Slowest relaxation of a stirred mixture of 4 species

N particles react by
A + C ⇌ A + D, k = 2 forward, 6 back
A + D ⇌ 2B, k = 3 forward, 6 back
B + C ⇌ B + D, k = 1 forward, 3 back
2C ⇌ C + D, k = 2 forward, 6 back
2C ⇌ 2D, k = 2 forward, 18 back
at rates k·nn′/N, or k·n(n − 1)/N for like reactants. Bound the master equation's least nonzero decay rate Δ, over all compositions, as N → ∞.

All bounds are rounded outwards (lower ones down, upper ones up). The percentage width comes from the printed bounds.

Write dp/dt = −Hp/N. Detailed balance holds at A:B:C:D = 2:1:3:1, so H is similar to a sum of positive terms hᵢⱼ, one for each pair of particles. It conserves n(B) + 2n(C) + 2n(D). Two particles: H = [[2,−6,0], [−2,9,−12], [0,−3,12]] on AC,AD,BB; H = [[1,−3], [−1,3]] on BC,BD; H = [[8,−6,−36], [−4,6,0], [−4,0,36]] on CC,CD,DD; and H = 0 on any other pair. So a pair term has norm at most 40.525.

Upper bounds. The fractions obey a′ = −3ad + 6b², b′ = 6ad − 12b², c′ = −2ac + 6ad − bc + 3bd − 6c² + 6cd + 36d², d′ = 2ac − 9ad + 6b² + bc − 3bd + 6c² − 6cd − 36d². Near an equilibrium, linear observables are eigenfunctions up to an error of order 1/√N, so each nonzero eigenvalue x of the linearized dynamics is at least Δ. Among the species present, its matrix is minus the Jacobian. For absent species it is instead minus the rate matrix of one such particle in that background, which counts as lost when a reaction leaves two of them. A search for equilibria with low x gave these examples. By composition A:B:C:D,
1:0:0:0 has [[0,0,0,0], [0,0,0,0], [0,0,2,−6], [0,0,−2,9]], x²(x² − 11x + 6) = 0, so Δ ≤ (11 − √97)/2 ≤ 0.575572.
0:0:3:1 has [[3,0,0,0], [0,0,0,0], [0,0,30,−90], [0,0,−30,90]]/4, x²(4x − 3)(x − 30) = 0, so Δ ≤ 3/4.
1:3:54:18 has [[54,−36,0,3], [−108,72,0,−6], [0,0,545,−1635], [54,−36,−545,1638]]/76, x²(5776x² − 175484x + 276315) = 0, so Δ ≤ 1.666.
2:1:3:1 has [[3,−12,0,6], [−6,24,0,−12], [0,0,35,−105], [3,−12,−35,111]]/7, x²(7x² − 173x + 570) = 0, so Δ ≤ 3.915.
1:1:6:2 has [[6,−12,0,3], [−12,24,0,−6], [0,0,63,−189], [6,−12,−63,192]]/10, x²(100x² − 2850x + 7749) = 0, so Δ ≤ 3.045.

Lower bounds. H² sums products of pair terms that coincide (≥ 0), share one particle (T) or are disjoint (R ≥ 0). If T + tR ≥ κH for n particles and some fixed t, averaging over the n-subsets of N particles gives T + tR(n − 3)/(N − 3) ≥ κH(N − 2)/(n − 2). For large N the left side is at most H², so Δ ≥ κ/(n − 2). For n = 3, κ is the least generalized eigenvalue away from the zero mode. On the classes of connected states on which H acts:
AAC,AAD,ABB: H = [[4,−12,0], [−4,18,−12], [0,−6,12]], T = [[32,−132,72], [−44,186,−108], [12,−54,36]], κ² − 11κ + 6 = 0, κ = (11 − √97)/2
ABC,ABD,BBB: H = [[3,−9,0], [−3,12,−36], [0,−3,36]], T = [[16,−57,108], [−19,138,−972], [3,−81,864]], 3κ² − 88κ + 375 = 0, κ = (44 − √811)/3
ACC,ACD,ADD,BBC,BBD: H = [[12,−12,−36,0,0], [−8,17,−12,−12,0], [−4,−2,54,0,−12], [0,−3,0,14,−6], [0,0,−6,−2,18]], T = [[120,−126,−648,72,432], [−84,240,−576,−120,144], [−72,−96,1458,48,−612], [12,−30,72,56,−168], [24,12,−306,−56,204]], 63κ⁴ − 2933κ³ + 33416κ² − 38874κ − 518760 = 0, κ = −3.052
BCC,BCD,BDD: H = [[10,−9,−36], [−6,10,−6], [−4,−1,42]], T = [[58,−48,−234], [−32,84,−216], [−26,−36,450]], 23κ² − 422κ + 1668 = 0, κ = 5.762
CCC,CCD,CDD,DDD: H = [[24,−12,−36,0], [−12,20,−12,−108], [−12,−4,48,0], [0,−4,0,108]], T = [[456,−216,−864,1296], [−216,672,−360,−9072], [−288,−120,1224,0], [48,−336,0,7776]], 5κ³ − 572κ² + 17220κ − 149760 = 0, κ = 16.07
That proves nothing.
For n = 4, t = 1, κ is the least generalized eigenvalue away from the zero mode. On the worst classes of connected states on which H acts:
AAAC,AAAD,AABB: H = [[6,−18,0], [−6,27,−12], [0,−9,12]], T + R = [[96,−396,144], [−132,558,−216], [36,−162,72]], κ² − 22κ + 24 = 0, κ = 11 − √97
AABC,AABD,ABBB: H = [[5,−15,0], [−5,21,−36], [0,−6,36]], T + R = [[64,−246,324], [−82,462,−1296], [18,−216,972]], (5κ − 54)(κ − 29) = 0, κ = 54/5
AACC,AACD,AADD,ABBC,ABBD,BBBB: H = [[16,−18,−36,0,0,0], [−12,28,−24,−12,0,0], [−4,−4,72,0,−12,0], [0,−6,0,16,−12,0], [0,0,−12,−4,27,−72], [0,0,0,0,−3,72]], T + R = [[320,−432,−1152,144,432,0], [−288,818,−1848,−276,360,0], [−128,−308,3612,96,−936,864], [48,−138,288,172,−426,432], [48,60,−936,−142,804,−5616], [0,0,36,6,−234,4320]], κ = −1.524
ABCC,ABCD,ABDD,BBBC,BBBD: H = [[14,−15,−36,0,0], [−10,21,−18,−36,0], [−4,−3,60,0,−36], [0,−3,0,39,−9], [0,0,−6,−3,45]], T + R = [[218,−255,−810,324,1296], [−170,532,−1086,−1404,756], [−90,−181,2292,216,−3024], [18,−117,108,1104,−720], [24,21,−504,−240,1692]], κ = 11.14
ACCC,ACCD,ACDD,ADDD,BBCC,BBCD,BBDD: H = [[30,−18,−36,0,0,0,0], [−18,33,−24,−108,−12,0,0], [−12,−8,68,−18,0,−12,0], [0,−4,−2,135,0,0,−12], [0,−3,0,0,24,−12,−36], [0,0,−6,0,−8,26,−12], [0,0,0,−9,−4,−2,60]], T + R = [[912,−612,−1512,2592,144,432,0], [−612,1560,−1404,−12960,−432,360,1728], [−504,−468,3522,−3024,192,−876,288], [96,−480,−336,14094,96,48,−2088], [36,−108,144,648,424,−420,−1296], [72,60,−438,216,−280,596,−840], [0,48,24,−1566,−144,−140,2208]], κ = −1.633
That proves nothing.

Lower bounds on Δ as n grows. Knabe's version uses only the n-particle gap ε and the pair term's norm, and the other columns are κ/(n − 2):
n | largest matrix | gap ε of H ≥ | Knabe (ε − 40.525)/(n − 2) | t = 0 | t = 1 | t = 100 | seconds
3 | 5 | 8.455 | none | fails (≈ −3.1) | fails (≈ −3.1) | fails (≈ −3.1) | 0.02
4 | 7 | 9.683 | none | fails (≈ −1.1) | fails (≈ −0.82) | fails (≈ −0.65) | 0.02
5 | 9 | 10.56 | none | fails (≈ −0.42) | fails (≈ −0.20) | fails (≈ −0.077) | 0.03
7 | 15 | 12 | none | 0.0264 | 0.225 | 0.324 | 0.1
10 | 26 | 13.9 | none | 0.280 | 0.437 | 0.523 | 0.2
15 | 51 | 16.9 | none | 0.444 | 0.563 | 0.575571 | 0.4
25 | 126 | 22.74 | none | 0.559 | 0.575571 | 0.575571 | 1

So 0.575571 ≤ Δ ≤ 0.575572, a width of under 0.001% of the upper bound. A worst state (uncertified) at n = 25, t = 100 has mean composition 95:3:2:<1%, against 100:0:0:0% for the best equilibrium above.